Saturation field of competing exchange on a four-coordinated trigonal net, J = (−1, 1)

Spins 1/2 sit on an infinite four-coordinated trigonal net. Its 3D cell has three sites (A1 to A3), and A3(0,0,−1) is A3 shifted by (0,0,−1) cells. Each cell's six bonds form two symmetry classes:
class 1, J₁ = −1: A1–A2, A1–A3, A2–A3(0,0,−1) (making chains)
class 2, J₂ = 1: A1–A2(0,1,0), A1–A3(1,1,1), A2–A3(1,0,−1) (making chains)
H = Σ J Sᵢ·Sⱼ − h Σ Sᶻᵢ counts each bond once, with ħ = 1. Bound h*, the least h at which the fully polarized state is a ground state.

Bounds are rounded outwards (lower ones down, upper ones up), and a tiny safety margin can shift even round values. Gaps come from the printed bounds.

Let p₁, p₂ average the singlet projector Π = 1/4 − S·S by class, and n average ν = 1/2 − Sᶻ. A cell's energy exceeds the polarized state's by 3p₁ − 3p₂ + 3hn. Since 0 ≤ Πᵢⱼ ≤ νᵢ + νⱼ, and the antiferromagnetic couplings sum to 2 at A1, h* ≤ 2.

Give a magnon, or one flipped spin, the amplitudes u = 7, 5, 5 on A1, A2, A3, changing sign with each step along the second axis. A bond's Π is then (Δu)²/2, and by class Σ(Δu)² is 2 × 2² = 8 and 2 × 12² = 288. So h* ≥ (−8 + 288)/(2 × 99) = 140/99 > 1.414.

This optimized state lies below the polarized one for h under its entry, by interval arithmetic.
state | h* ≥
one magnon, with Bloch phases (144°, 144°, −72°) per cell | 1.891
A search for compact bound states of two, three or four magnons found none that beats one magnon.

Spread the coefficients of 3p₁ − 3p₂ + 3hn over a cluster to make an operator W, perhaps with added terms whose weights cancel over equivalent places. If W ≥ 0, then summing its symmetry copies shows that no state lies below the polarized one, so h* ≤ h. Here are two of 36 clusters tried with tuned weights, each the best trade-off of bound and simplicity in its size range:
I, A1 with two of its four neighbours and two further sites: A1, A2, A3, A1(0,−1,0), A1(−1,−1,−1)
II, a class-1 bond with four of its six neighbours and two further sites: A1, A2, A3, A3(0,0,−1), A1(0,−1,0), A2(0,1,0), A2(−1,0,0), A1(−1,−1,−1)
The table has the best h at which a search by Newton's method certified each, to 0.001, with the number of free weights in brackets.
cluster | sites | equal weights | tuned weights | added pair terms | added three-site terms | gap relative to 1.891 | seconds
I | 5 | 2.240 | 2.001 (2) | none free | none free | 5.8% | 0.5
II | 8 | 2.001 | 2.001 (5) | 1.892 (15) | 1.892 (34) | 0.053% | 1

At h = 2.01, number the sites of I from 1 to 5 and share out these weights evenly:
Π, class 1, total 3: 3 over 1–2, 1–3
Π, class 2, total −3: −3 over 2–4, 3–5
ν, total 6.03: 0 over 1; 3.03 over 2, 3; 3 over 4, 5
With 1 to 5 flipped spins, W's lowest levels are 0.0060, 0.13, 0.50, 3.2, 6.0. Interval Cholesky factorization proves W ≥ 0.0059 outside the polarized state, where it vanishes, so h* ≤ 2.01. The table's 2.001 comes from a separate certificate at that h, with the weights tuned to seven decimals.

The best upper bound is the table's entry for II with added pair terms, whose certificate isn't printed. So 1.891 ≤ h* ≤ 1.892. The two sides are only 0.001 apart.